Cluster expansion of a lattice gas on the ruby lattice: how to share the energy among clusters

The infinite ruby lattice has sites (−1,−1), (2,−1), (1,1), (3,1), (−1,2), (1,3), repeated with periods (5,0) and (0,5), with metric R² = x² + xy + y². Each site has an occupation n = 0 or 1, and H = Σ V nᵢnⱼ + Σ W nᵢnⱼnₖ − Σ μ nᵢ, counting each pair once, with couplings labelled by symmetry class. W acts on every image of the equilateral triangle (1,1), (3,1), (1,3) (1/3 per site).

class | R² | example | pairs per site
1 | 3 | (2,−1) to (1,1) | 1
2 | 4 | (1,1) to (3,1) | 1
3 | 7 | (4,−1) to (1,1) | 1

Bound the ground-state energy per site, E₀, for (V₁, V₂, V₃, W, μ) = (8, 1, 1, −2, 3), (4, 2, 1, 1, 6) and (10, 7, −1, 3, 6).

With spatial averages θ = ⟨n⟩, P = ⟨nᵢnⱼ⟩ and T = ⟨nᵢnⱼnₖ⟩, the energy per site is E = V₁P₁ + V₂P₂ + V₃P₃ + (1/3)WT − μθ. If a cluster's energy ε averages to E over its symmetry images, then E₀ ≥ min ε. Equal shares divide each coefficient by the number of such terms in the cluster. Optimized shares, from a linear program, move weight between terms that are congruent under the lattice's symmetries. Consistent marginals also allow differences of congruent products that are not in H, which average to zero too. Every bound is checked exactly on all states. The clusters need not be nested, and a site's letter also stands for its value.

sites | cluster | terms in θ, P₁, P₂, P₃, T | states up to symmetry
6 | a (1,1), b (3,1), c (4,2), d (1,3), e (2,4), f (4,4) | 6, 2, 6, 2, 2 | 24
7 | a (2,−1), b (4,−1), c (1,1), d (3,1), e (−1,2), f (1,3), g (−1,4) | 7, 4, 5, 4, 1 | 72
9 | a (2,−1), b (4,−1), c (1,1), d (3,1), e (−1,2), f (4,2), g (1,3), k (−1,4), l (2,4) | 9, 6, 6, 6, 1 | 104
12 | a (4,−3), b (2,−1), c (4,−1), d (1,1), e (3,1), f (−1,2), g (4,2), k (1,3), l (−3,4), m (−1,4), o (2,4), p (4,4) | 12, 6, 12, 6, 4 | 752

The 6-site cluster can be checked by hand. The table below lists its states up to symmetry, with their sums of the terms in θ, P₁, P₂, P₃, T, and their energies.
For (8, 1, 1, −2, 3), equal shares for (θ, P₁, P₂, P₃, T) are (−1/2, 4, 1/6, 1/2, −1/3), which gives ε₁ ≥ −11/6. Adding (1/2)(a + f) − (1/4)(b + c + d + e), which averages to 0, gives ε₁′ ≥ −4/3.
For (4, 2, 1, 1, 6), equal shares are (−1, 2, 1/3, 1/2, 1/6), which gives ε₂ ≥ −17/6. Adding (5/6)(a + f) − (5/12)(b + c + d + e) − (1/6)(ab + ad + cf + ef) + (1/3)(bd + ce), which averages to 0, gives ε₂′ ≥ −7/3.
For (10, 7, −1, 3, 6), equal shares are (−1, 5, 7/6, −1/2, 1/2), which gives ε₃ ≥ −5/2. Adding −(1/6)(a + f) + (1/12)(b + c + d + e), which averages to 0, gives ε₃′ ≥ −7/3.

abcdef | sums of its terms | 6ε₁ | 12ε₁′ | 6ε₂ | 12ε₂′ | 6ε₃ | 12ε₃′
000000 | 0, 0, 0, 0, 0 | 0 | 0 | 0 | 0 | 0 | 0
000001 | 1, 0, 0, 0, 0 | −3 | 0 | −6 | −2 | −6 | −14
000010 | 1, 0, 0, 0, 0 | −3 | −9 | −6 | −17 | −6 | −11
000011 | 2, 0, 1, 0, 0 | −5 | −7 | −10 | −17 | −5 | −11
000101 | 2, 0, 0, 0, 0 | −6 | −9 | −12 | −19 | −12 | −25
000110 | 2, 1, 0, 0, 0 | 18 | 30 | 0 | −10 | 18 | 38
000111 | 3, 1, 1, 0, 0 | 16 | 32 | −4 | −10 | 19 | 38
001010 | 2, 0, 1, 0, 0 | −5 | −16 | −10 | −26 | −5 | −8
001011 | 3, 0, 3, 0, 1 | −8 | −16 | −11 | −22 | 6 | 12
001100 | 2, 0, 0, 1, 0 | −3 | −12 | −9 | −28 | −15 | −28
001101 | 3, 0, 1, 1, 0 | −5 | −10 | −13 | −28 | −14 | −28
001110 | 3, 1, 1, 1, 0 | 19 | 29 | −1 | −13 | 16 | 35
001111 | 4, 1, 3, 1, 1 | 16 | 29 | −2 | −9 | 27 | 55
010101 | 3, 0, 1, 0, 0 | −8 | −16 | −16 | −28 | −11 | −22
010111 | 4, 1, 2, 1, 0 | 17 | 31 | −5 | −13 | 17 | 35
011110 | 4, 2, 2, 2, 0 | 44 | 76 | 10 | 8 | 44 | 92
011111 | 5, 2, 4, 2, 1 | 41 | 76 | 9 | 12 | 55 | 112
100001 | 2, 0, 0, 0, 0 | −6 | 0 | −12 | −4 | −12 | −28
100011 | 3, 0, 1, 0, 0 | −8 | −7 | −16 | −19 | −11 | −25
100111 | 4, 1, 2, 0, 0 | 14 | 34 | −8 | −10 | 20 | 38
101011 | 4, 0, 3, 0, 1 | −11 | −16 | −17 | −24 | 0 | −2
101101 | 4, 0, 2, 1, 0 | −7 | −8 | −17 | −28 | −13 | −28
101111 | 5, 1, 4, 1, 1 | 14 | 31 | −6 | −9 | 28 | 55
111111 | 6, 2, 6, 2, 2 | 38 | 76 | 8 | 16 | 66 | 132

For (8, 1, 1, −2, 3), take particles only where x ≡ 1, 3 mod 5 (6-site cell). Its moments (θ, P₁, P₂, P₃, T) are (1/2, 0, 1/2, 0, 1/2), so E₀ ≤ −4/3. The table gives a lowest state of each cluster under equal shares, and its lower bounds. Gaps, in brackets, are relative to the ordering energy (a uniformly random configuration’s energy minus this one’s), 11/12 + 4/3 = 9/4. Consistent marginals gain nothing over optimized shares on these clusters.

sites | lowest state | equal | optimized
6 | 101011 | −11/6 (22%) | −4/3
7 | 0011010 | −142/105 (0.85%) | −4/3
9 | 110011011 | −3/2 (7.4%) | −4/3
12 | 111001101111 | −2 (30%) | −4/3

So E₀ = −4/3. On 6 sites equal shares pick 101011, which, averaged over the cluster's symmetries, gives ⟨b⟩ = 1/2 but ⟨a⟩ = 1, although these are congruent.

For (4, 2, 1, 1, 6), take particles only where y ≡ 1, 4, 7, 8 mod 10 (12-site cell). Its moments are (1/2, 0, 1/6, 1/3, 0), so E₀ ≤ −7/3. Gaps, in brackets, are relative to the ordering energy, −29/24 + 7/3 = 9/8. Consistent marginals gain nothing over optimized shares on these clusters.

sites | lowest state | equal | optimized
6 | 101011 | −17/6 (44%) | −7/3
7 | 1001101 | −389/140 (40%) | −7/3
9 | 110011011 | −3 (59%) | −7/3
12 | 101100101111 | −11/4 (37%) | −7/3

So E₀ = −7/3.

For (10, 7, −1, 3, 6), take particles only where x + y ≡ 2, 3 mod 5 (6-site cell). Its moments are (1/3, 0, 0, 1/3, 0), so E₀ ≤ −7/3. Gaps, in brackets, are relative to the ordering energy, 9/8 + 7/3 = 83/24. Consistent marginals gain nothing over optimized shares on these clusters. An entry “same” repeats the bound to its left.

sites | lowest state | equal | optimized
6 | 001100 | −5/2 (4.8%) | −7/3
7 | 0110001 | −43/14 (21%) | −7/3
9 | 010011100 | −3 (19%) | −7/3
12 | 001001110000 | −7/3 | same

So E₀ = −7/3.

The linear programs for the two largest clusters took 0.05 s on 9 sites and 0.2 s on 12 sites.